Grand potential of free fermions on a two-dimensional net with coordination 2, 4 and 5 at T = 1/2

The infinite net has sites A, B, C and D in each cell (r₁,r₂). The bonds are A–B, A–C, A–C(0,−1), A–D, A–D(0,−1), B–C, B–C(−1,0), B–C(0,−1) and their translates, where a bare letter means cell 0. Spinless fermions hop with the one-particle matrix h, whose elements are −1 on every bond, with site energies 1 measured from the chemical potential. With Boltzmann's constant 1, bound W = 1/2 − T ln 2 − Ω, where Ω is the grand potential per site.

Bounds are rounded outwards (lower ones down, upper ones up), and the gaps between them come from the printed numbers.

Over h's eigenvalues ε, Ω = ⟨ε⟩/2 − T⟨ln 2cosh(ε/2T)⟩. So W is the mean of g(x) = (1/2) ln cosh(√x) over the spectrum of x = h². As a sum of T ln(1 + x/ν²) over Matsubara frequencies ν, g has derivatives of alternating sign. The absolute entries of h map the site weights (6, 6, 7, 3) to (32, 33, 37, 15), at most 11/2 times as much, so x ≤ 121/4.

Summing the squares in a row of hᵏ gives the diagonal of h²ᵏ.
At A, h²: 6×1² = 6; h⁴: 6² + 4×2² + 7×1² = 59; h⁶: 12² + 2×11² + 2×10² + 5² + 2×4² + 2×3² + 5×2² + 11×1² = 692; h⁸: 59² + 2×30² + 2×26² + 2×24² + 2×17² + 2×11² + 10² + 2×7² + 2×6² + 2×5² + 4×4² + 2×3² + 5×2² + 16×1² = 9043.
At B, h²: 5×1² = 5; h⁴: 5² + 2² + 14×1² = 43; h⁶: 11² + 3×9² + 5² + 2×3² + 10×2² + 12×1² = 459; h⁸: 43² + 28² + 2×17² + 2×16² + 6×15² + 2×11² + 2×8² + 6² + 2×5² + 4×4² + 12×3² + 8×2² + 12×1² = 5745.
At C, h²: 6×1² = 6; h⁴: 6² + 4×2² + 11×1² = 63; h⁶: 12² + 3×11² + 2×9² + 3×4² + 4×3² + 10×2² + 11×1² = 804; h⁸: 63² + 2×32² + 28² + 26² + 2×24² + 4×17² + 4×16² + 10² + 2×8² + 2×7² + 2×5² + 6×4² + 8×3² + 6×2² + 14×1² = 11391.
At D, h²: 3×1² = 3; h⁴: 3² + 3×2² + 6×1² = 27; h⁶: 2×10² + 7² + 4² + 2×3² + 5×2² + 6×1² = 309; h⁸: 27² + 3×26² + 2×16² + 2×15² + 3×6² + 2×5² + 6×3² + 5×2² + 14×1² = 3965.

For k = 0, 1, …, the moments mₖ = ⟨xᵏ⟩ begin 1, 5, 48, 566, 7536, 108540, 1646613, 25880629. The means of (121/4 − x)xᵏ begin 101/4, 413/4, 886, 19171/2, 119424, 1636722.

A Gauss, Radau or Lobatto rule replaces the spectrum by a few weighted nodes with the same moments up to order K, fixing none, one or both ends of x's range as nodes. The others are the roots of a polynomial that is orthogonal under the weight which vanishes at those ends. The rule integrates a Hermite interpolant of g, whose remainder has one sign, so rules with a node at 0 give lower bounds and the others upper bounds.
K = 1: Lobatto gives (101/121) g(0) + (20/121) g(121/4), so W ≥ 0.397.
   Gauss gives g(5), so W ≤ 0.778.
K = 2: Radau gives (23/48) g(0) + (25/48) g(48/5), so W ≥ 0.626.
   Radau gives 0.9652 g(413/101) + 0.03482 g(121/4) ≈ 0.650 + 0.084, so W ≤ 0.734.
K = 3: Lobatto gives 0.4370 g(0) + 0.555277 g(3544/413) + 0.007772 g(121/4) ≈ 0 + 0.6216 + 0.0187, so W ≥ 0.640.
   Gauss, from the roots of 23x² − 326x + 526, gives 0.69951 g(1.8567) + 0.30049 g(12.317) ≈ 0.2563 + 0.4233, so W ≤ 0.680.
K = 4: Radau, from the roots of 263x² − 5256x + 20686, gives 0.3398 g(0) + 0.5035 g(5.389) + 0.1567 g(14.60) ≈ 0 + 0.412 + 0.245, so W ≥ 0.657.
   Radau, from the roots of 37475x² − 481774x + 655062, gives 0.65051 g(1.5455) + 0.34728 g(11.310) + 0.002208 g(121/4) ≈ 0.20490 + 0.46381 + 0.00531, so W ≤ 0.675.
K = 5: Lobatto, from the roots of 327531x² − 6140440x + 22284566, gives 0.3247 g(0) + 0.4879 g(4.921) + 0.18687 g(13.827) + 0.0005009 g(121/4) ≈ 0 + 0.3749 + 0.2827 + 0.0012, so W ≥ 0.6588.
   Gauss, from the roots of 703x³ − 16870x² + 95274x − 64508, gives 0.4938 g(0.7818) + 0.4045 g(7.441) + 0.1017 g(15.77) ≈ 0.0861 + 0.4124 + 0.1667, so W ≤ 0.6652.

Gaps are relative to the last row's midpoint, W ≈ 0.663, and some odd K are skipped.
K | W ≥ | W ≤ | gap/W
6 | 0.6617 | 0.6645 | 0.42%
7 | 0.6620 | 0.6633 | 0.20%
8 | 0.66262 | 0.66316 | 0.081%
10 | 0.66279 | 0.66291 | 0.018%
12 | 0.662830 | 0.662852 | 0.0033%
14 | 0.6628372 | 0.6628419 | 0.00071%
16 | 0.66283855 | 0.66283954 | 0.00015%
17 | 0.66283865 | 0.66283911 | 6.9×10⁻⁵%
These rules and 20 exact moments took 0.2 s. The high-temperature series begins 5/4 − 2 + 283/45 − 2669/105 ≈ −19.88, with growing terms. At K = 8, knowing only x ≤ 121/2 gives W ≤ 0.66322, and having no ceiling W ≤ 0.66328, which multiply the gap by 1.1 and 1.2.

Now reverse the hopping's sign on the B–C(0,−1) bonds.
At A, h²: 6×1² = 6; h⁴: 6² + 3² + 5×2² + 6×1² = 71; h⁶: 16² + 15² + 11² + 2×10² + 9² + 2×6² + 2×4² + 3² + 4×2² + 12×1² = 1024.
At B, h²: 5×1² = 5; h⁴: 5² + 3² + 2×2² + 13×1² = 55; h⁶: 2×13² + 2×11² + 7² + 5×4² + 2×3² + 7×2² + 12×1² = 767.
At C, h²: 6×1² = 6; h⁴: 6² + 2×3² + 2×2² + 9×1² = 71; h⁶: 16² + 15² + 13² + 11² + 9² + 7² + 6² + 3×4² + 3² + 4×2² + 14×1² = 1024.
At D, h²: 3×1² = 3; h⁴: 3² + 3×2² + 6×1² = 27; h⁶: 2×10² + 7² + 6² + 2×4² + 2×3² + 5×2² + 6×1² = 361.
The moments become 1, 5, 56, 794, 12200, 193820, …, first differing at m₂. With the same K for both models, it takes K = 4 to prove that this raises Ω, by W ≤ 0.656 against the old bound, W ≥ 0.657.